Where Temple's bound loses for ¹A′, ³A′ and ³A″ in He₂H³⁺ (isosceles triangle with apex angle 120°, R = 2.5 bohr)

Two electrons move in the continuum around fixed nuclei: He(1) and H are each a distance R from He(2), at an angle of 120°, where R = 2.5. In atomic units Ĥ = h₁ + h₂ + 1/r₁₂, with h = −∇²/2 − 2/r_He(1) − 2/r_He(2) − 1/r_H. Energies omit the nuclear repulsion, 2/2.5 + 4/2.5 + 2/4.33 ≈ 2.862. The point group is Cs, with He(1) at (1.80, 0, 0), He(2) at (−0.62, −0.60, 0) and H at (−2.36, 1.20, 0). In each of the sectors ¹A′ (totally symmetric), ³A′ and ³A″ (transforming like z), the levels are E₀ ≤ E₁ ≤ …, with each multiplet counted once. How is a trial function's residual spread over kinetic energy, and what does weighting it gain?

Bounds are rounded outwards (lower ones and ρ down, upper ones up), and gaps and percentages come from the printed numbers. Gaps, w and w·m are rounded up, and shares of ‖r‖² down.

Certified lower bounds on the levels of h include −3.2539 (1a′), −3.0109 (2a′), −1.8022 (3a′), −1.5840 (1a″), −1.5683 (4a′) and −1.2164 (2a″). Their sums bound the levels of Ĥ, as the repulsion is positive. Bazley's projection, 1/r₁₂ ≥ (Q r₁₂ Q)⁻¹ with Q spanned by the pairs of 36 orbitals, restores part of it:

sector | some low configurations without repulsion | Bazley's E₀ ≥ | Bazley's E₁ ≥
¹A′ | (1a′)² −6.5078, 1a′ 2a′ −6.2648, (2a′)² −6.0218 | −5.9026 | −5.3559
³A′ | 1a′ 2a′ −6.2648, 1a′ 3a′ −5.0561, 1a′ 4a′ −4.8222 | −5.8558 | −4.6667
³A″ | 1a′ 1a″ −4.8379, 2a′ 1a″ −4.5949, 1a′ 2a″ −4.4703 | −4.3936 | −4.2022

For a normalized ψ of K symmetrized correlated Gaussians, λ = ⟨Ĥ⟩ is an upper bound and r = (Ĥ − λ)ψ is the residual. If λ < ρ ≤ E₁, then (Ĥ − E₀)(Ĥ − ρ) ≥ 0, which gives Temple's E₀ ≥ λ − ‖r‖²/(ρ − λ). Even with half its kinetic energy, h is certified to stay above −6. So with T the electrons' kinetic energy and any s > 0, Ĥ + c ≥ (T + s)/2 for c = 12 + s/2. Dividing the product by Ĥ + c discounts the residual's short wavelengths, and gives the weighted bound E₀ ≥ λ − μ(ρ + c)/(ρ − λ) for a certified μ ≥ 2⟨r|(T + s)⁻¹|r⟩. Both norms are rounded up far enough to cover the rounding of λ.

Both norms come from m(t) = ⟨r|exp(−tT)|r⟩, in which kinetic energies above about 1/t are damped: ‖r‖² = m(0), and μ must be at least 2∫exp(−st)m(t)dt over t > 0. That integrand is convex, so trapezoids overestimate it, and any μ ≥ Σ w·m will do. The weight w is exp(−st) times the lengths of the intervals beside t, with 2/s for the unbounded one. Each sector's first table has m for several bases, and that sum for the largest, all rounded up. Its second compares some smaller bases' gaps with their error, estimated by the height δ of their λ above the best one.

¹A′ has ρ = −5.356, s = 2 and c = 13:

t | m, K = 16 | m, K = 64 | m, K = 256 | w | w·m
0 | 3.14 | 0.674 | 0.108 | 5.00×10⁻⁶ | 5.40×10⁻⁷
5×10⁻⁶ | not computed | not computed | 0.00597 | 2.00×10⁻⁵ | 1.20×10⁻⁷
2×10⁻⁵ | not computed | 0.171 | 0.00210 | 9.50×10⁻⁵ | 2.00×10⁻⁷
0.0001 | not computed | 0.0526 | 0.000639 | 0.000480 | 3.07×10⁻⁷
0.0005 | 0.803 | 0.0179 | 0.000198 | 0.00190 | 3.77×10⁻⁷
0.002 | 0.270 | 0.00621 | 7.19×10⁻⁵ | 0.00947 | 6.81×10⁻⁷
0.01 | 0.0761 | 0.00168 | 2.02×10⁻⁵ | 0.0471 | 9.52×10⁻⁷
0.05 | 0.0171 | 0.000394 | 4.31×10⁻⁶ | 0.172 | 7.42×10⁻⁷
0.2 | 0.00415 | 7.91×10⁻⁵ | 7.55×10⁻⁷ | 0.637 | 4.81×10⁻⁷
1 | 0.000398 | 7.24×10⁻⁶ | 5.53×10⁻⁸ | 0.244 | 1.35×10⁻⁸

The sum is at most 4.42×10⁻⁶. With μ = 4.42×10⁻⁶ and λ = −5.8732569 the gap is 4.42×10⁻⁶·7.644/0.5172569 ≤ 0.0000654, against Temple's 0.108/0.5172569 ≤ 0.209. So E₀ ∈ [−5.8733223, −5.8732569].

K | λ | δ | ‖r‖² | μ | Temple gap/δ | weighted gap/δ
2 | −5.500 | 0.373 | 9.53 | 0.575 | 177 | 82
4 | −5.767 | 0.106 | 8.49 | 0.208 | 195 | 36
8 | −5.846 | 0.0273 | 5.12 | 0.0437 | 383 | 25
32 | −5.8720 | 0.00126 | 1.51 | 0.00274 | 2323 | 32
64 | −5.87312 | 0.000137 | 0.674 | 0.000347 | 9514 | 37

³A′ has ρ = −4.667, s = 2 and c = 13:

t | m, K = 16 | m, K = 64 | m, K = 256 | w | w·m
0 | 2.17 | 0.505 | 0.0911 | 1.00×10⁻⁶ | 9.11×10⁻⁸
1×10⁻⁶ | not computed | not computed | 0.00762 | 5.00×10⁻⁶ | 3.81×10⁻⁸
5×10⁻⁶ | not computed | not computed | 0.00199 | 1.90×10⁻⁵ | 3.79×10⁻⁸
2×10⁻⁵ | not computed | 0.0659 | 0.000804 | 9.50×10⁻⁵ | 7.64×10⁻⁸
0.0001 | 0.829 | 0.0160 | 0.000284 | 0.000480 | 1.37×10⁻⁷
0.0005 | 0.285 | 0.00544 | 9.49×10⁻⁵ | 0.00190 | 1.81×10⁻⁷
0.002 | 0.109 | 0.00216 | 3.63×10⁻⁵ | 0.00947 | 3.44×10⁻⁷
0.01 | 0.0275 | 0.000582 | 1.09×10⁻⁵ | 0.0471 | 5.14×10⁻⁷
0.05 | 0.00690 | 0.000143 | 2.07×10⁻⁶ | 0.172 | 3.57×10⁻⁷
0.2 | 0.00193 | 2.71×10⁻⁵ | 3.14×10⁻⁷ | 0.637 | 2.01×10⁻⁷
1 | 0.000147 | 2.01×10⁻⁶ | 2.00×10⁻⁸ | 0.244 | 4.88×10⁻⁹

The sum is at most 1.99×10⁻⁶. With μ = 1.99×10⁻⁶ and λ = −5.8291171 the gap is 1.99×10⁻⁶·8.333/1.1621171 ≤ 0.0000143, against Temple's 0.0911/1.1621171 ≤ 0.0784. So E₀ ∈ [−5.8291314, −5.8291171].

K | λ | δ | ‖r‖² | μ | Temple gap/δ | weighted gap/δ
4 | −5.743 | 0.0861 | 7.92 | 0.169 | 85 | 15
8 | −5.814 | 0.0151 | 4.40 | 0.0292 | 254 | 14
16 | −5.8263 | 0.00282 | 2.17 | 0.00594 | 664 | 15
32 | −5.82866 | 0.000457 | 1.33 | 0.00110 | 2505 | 17
64 | −5.829068 | 4.91×10⁻⁵ | 0.505 | 0.000125 | 8851 | 18

³A″ has ρ = −4.203, s = 2 and c = 13:

t | m, K = 16 | m, K = 64 | m, K = 256 | w | w·m
0 | 1.81 | 0.602 | 0.0996 | 2.00×10⁻⁵ | 2.00×10⁻⁶
2×10⁻⁵ | not computed | not computed | 0.00669 | 0.000100 | 6.69×10⁻⁷
0.0001 | not computed | 0.129 | 0.00257 | 0.000480 | 1.24×10⁻⁶
0.0005 | 0.638 | 0.0399 | 0.00102 | 0.00190 | 1.94×10⁻⁶
0.002 | 0.249 | 0.0148 | 0.000452 | 0.00947 | 4.29×10⁻⁶
0.01 | 0.0674 | 0.00409 | 0.000156 | 0.0471 | 7.35×10⁻⁶
0.05 | 0.0213 | 0.00103 | 4.31×10⁻⁵ | 0.172 | 7.42×10⁻⁶
0.2 | 0.00591 | 0.000228 | 9.39×10⁻⁶ | 0.637 | 5.99×10⁻⁶
1 | 0.000470 | 2.12×10⁻⁵ | 6.65×10⁻⁷ | 0.244 | 1.63×10⁻⁷

The sum is at most 3.11×10⁻⁵. With μ = 3.11×10⁻⁵ and λ = −4.37647 the gap is 3.11×10⁻⁵·8.797/0.17347 ≤ 0.00158, against Temple's 0.0996/0.17347 ≤ 0.575. So E₀ ∈ [−4.37805, −4.37647].

K | λ | δ | ‖r‖² | μ | Temple gap/δ | weighted gap/δ
2 | −4.225 | 0.151 | 4.45 | 0.166 | 1340 | 440
4 | −4.298 | 0.0785 | 3.10 | 0.0804 | 416 | 95
8 | −4.348 | 0.0285 | 2.81 | 0.0430 | 680 | 92

At most 2.72 m(t) of ‖r‖² can lie at kinetic energies T < 1/t, so the rest lies higher. That share is shown for the largest basis, using a lower bound on its ‖r‖². The table also gives the factors by which the error and the two norms fall as K grows, and the enclosure's width relative to the ionization energy (the ion's ground energy, from a separate trial function, less this level's upper bound: −3.243 + 5.873 = 2.630 for ¹A′, −3.243 + 5.829 = 2.586 for ³A′, −3.243 + 4.376 = 1.133 for ³A″).

sector | share of ‖r‖² | K | δ falls by | μ by | ‖r‖² by | width | seconds for the largest basis
¹A′ | 1 − 2.72·0.00597/0.107 ≥ 84% at T > 200000 | 8 → 64 | 199 | 126 | 7.6 | 0.0025% | 49
³A′ | 1 − 2.72·0.00762/0.0909 ≥ 77% at T > 1000000 | 16 → 64 | 57 | 48 | 4.3 | 0.00055% | 50
³A″ | 1 − 2.72·0.00669/0.0993 ≥ 81% at T > 50000 | 2 → 8 | 5.3 | 3.9 | 1.6 | 0.14% | 80